The best shape of cluster for the attractive Hubbard model on the star lattice at n = 11/12

Spin-½ electrons move on an infinite two-dimensional lattice with sites A, B, C, D, E and F in each cell. Each cell's bonds, with the far end's cell offset in brackets, are of two types:
  α (in triangles): A–B, A–C, B–C, D–E, D–F, E–F
  β (between triangles): A–D, E–B(1,0), F–C(0,1)
Each site has three bonds.

  H = −Σ_bonds t T_ij + Σ_sites U d_i,

with T_ij = Σ_σ (c†_iσ c_jσ + h.c.), n_i = n_i↑ + n_i↓ and d_i = n_i↑ n_i↓. Here t = 1 and U = −8. There are n = 11/12 electrons per site, or 11/2 per cell, and e is the ground-state energy per site.

Which of these clusters of five sites gives the highest lower bound on e? Sites are named by position, so B10 is site B of cell (1,0).
  (a) A00 B00 D00 F00 C01
  (b) A00 B00 C00 D00 E00
  (c) A00 D00 E00 F00 C01

Bounds are rounded outwards (lower ones down, upper ones up). Gaps come from the printed numbers.

Averaging a ground state over the lattice's symmetries keeps its energy and gives equivalent terms equal means. All sites are equivalent. So if a cluster operator h has the same total coefficient, for each type of term, as one cell of H − μ Σ n_i, then 6e − 5.5μ = ⟨h⟩, which is at least the lowest level λ of h over all sectors of particle number and Sᶻ. Each bound has its own best μ, and a cluster's means refer to a mixture of the lowest states of h with the right density. A cell has six α bonds and three β bonds, so with the sites numbered as listed, equal weights are:
cluster | bonds | shape | weight of a bond (α, β) | of a site
(a) | α 12 34, β 13 45 | path | 3, 3/2 | 6/5
(b) | α 12 13 23 45, β 14 | triangle, two dangling sites | 3/2, 3 | 6/5
(c) | α 23 24 34, β 12 45 | triangle, two dangling sites | 2, 3/2 | 6/5

Upper bounds come from trial states. Uncorrelated sites, filled at random so as to minimize just the on-site terms, have energy −11/3. A BCS state (on-site pair amplitudes up to 0.45) gives e ≤ −4.0324. Separate strips holding 17/18 of the bonds, in matrix-product states of bond dimension 120, give e ≤ −4.0882. A gap is the distance from a lower bound to −4.0882, relative to the energy −11/3 + 4.0882 ≈ 0.4215 gained over the uncorrelated sites.

Each bound is at its best μ. N lists the particle numbers in one optimal mixture, with uncertified probabilities.
cluster | equal weights | optimized weights | gap | N | seconds
(a) | −4.7104 | −4.5273 | 104% | 4 (0.65), 5 (0.12), 6 (0.23) | 0.2
(b) | −4.4344 | −4.2308 | 34% | 4 (0.67), 5 (0.07), 6 (0.26) | 0.2
(c) | −4.3660 | −4.1938 | 25% | 4 (0.71), 6 (0.29) | 0.1

Cluster (c) is best either way. Here a cluster with more bonds always gives the better optimized bound. Reweighting helps (b) most, by 0.2036.

The weights of (a), at μ = −4.61, round to
  h = −1.75 T_12 − 4.25 T_34 − 2.14 T_13 − 0.86 T_45 − 12.53 d_1 − 1.41 d_2 − 19.87 d_3 − 14.26 d_4 + 0.07 d_5 + 6.83 n_1 + 1.24 n_2 + 11.25 n_3 + 8.43 n_4 − 0.09 n_5.
With 0, 1, 2, … electrons the lowest levels are about 0.00, −0.20, −1.48, −1.59, −1.807, −1.810, −1.812, 0.42, 0.79, 6.90, 7.32. The proved minimum gives e ≥ [−1.8123 − 4.61 × 5.5]/6 ≥ −4.5279. A separate certificate, not shown, has less rounded coefficients, and its own minimum over all particle numbers gives −4.5273.

The weights of (b), at μ = −3.94, round to
  h = −4.94(T_12 + T_13)/2 − 0.62 T_23 − 0.44 T_45 − 3 T_14 − 34.22 d_1 − 7.24(d_2 + d_3)/2 − 6.65 d_4 + 0.11 d_5 + 17.06 n_1 + 3.07(n_2 + n_3)/2 + 3.58 n_4 − 0.07 n_5.
The levels are about 0.00, −0.16, −3.45, −3.57, −3.716, −3.715, −3.710, −3.65, −3.58, −0.84, −0.72. The proved minimum gives e ≥ [−3.7164 − 3.94 × 5.5]/6 ≥ −4.2311. A separate certificate with less rounded coefficients gives −4.2308.

For (c), at μ = −3.95, h is the sum over rows of the coefficient times the average of the operators.
operators | equal share | mean at equal shares (uncertified) | optimized coefficient, rounded
T_ij on α bonds, total −6:
  T_23, T_34 | 2/3 | 0.98 | −3.2
  T_24 | 1/3 | 0.91 | −2.8
d_i, total −48:
  d_1, d_5 | 2/5 | 0.58 | −1.48
  d_2, d_4 | 2/5 | 0.27 | −42.77
  d_3 | 1/5 | 0.25 | −3.75
n_i, total 23.7:
  n_1, n_5 | 2/5 | 1.21 | 0.97
  n_2, n_4 | 2/5 | 0.74 | 21.13
  n_3 | 1/5 | 0.68 | 1.6
The terms that leave no choice add −3(T_12 + T_45)/2.
The levels are about 0.00, −0.01, −3.12, −2.91, −3.441, −3.02, −3.429, −2.46, −2.49, −0.62, −0.60. The proved minimum gives e ≥ [−3.4412 − 3.95 × 5.5]/6 ≥ −4.1944. A separate certificate with less rounded coefficients gives −4.1938. Equal weights let ⟨n_1⟩ exceed ⟨n_3⟩ by 0.53, and the optimum brings both to about 0.92.

The gap 0.1056 of (c) splits among the terms of H by the difference of their uncertified means:
term | coefficient per site | mean in the bound | in the best trial state | part of the gap
T_ij on α bonds | −1 | 0.63009 | 0.58191 | 0.0482
T_ij on β bonds | −0.5 | 0.79141 | 0.43268 | 0.1794
d_i | −8 | 0.39600 | 0.41125 | −0.1220

Two shapes can share H, each adding its own λ. Pairing (c) with (a) or (b) gains nothing at this precision.

Result: −4.1938 ≤ e ≤ −4.0882, a gap of 25%. The lower bound comes from the separate certificate for cluster (c). The best mean-field energy found, −4.0324, is too high by 0.0558 to 0.1614.

With U tripled, the optimized bounds become (a) −11.3285, (b) −11.1821 and (c) −11.1696, so the lead is unchanged.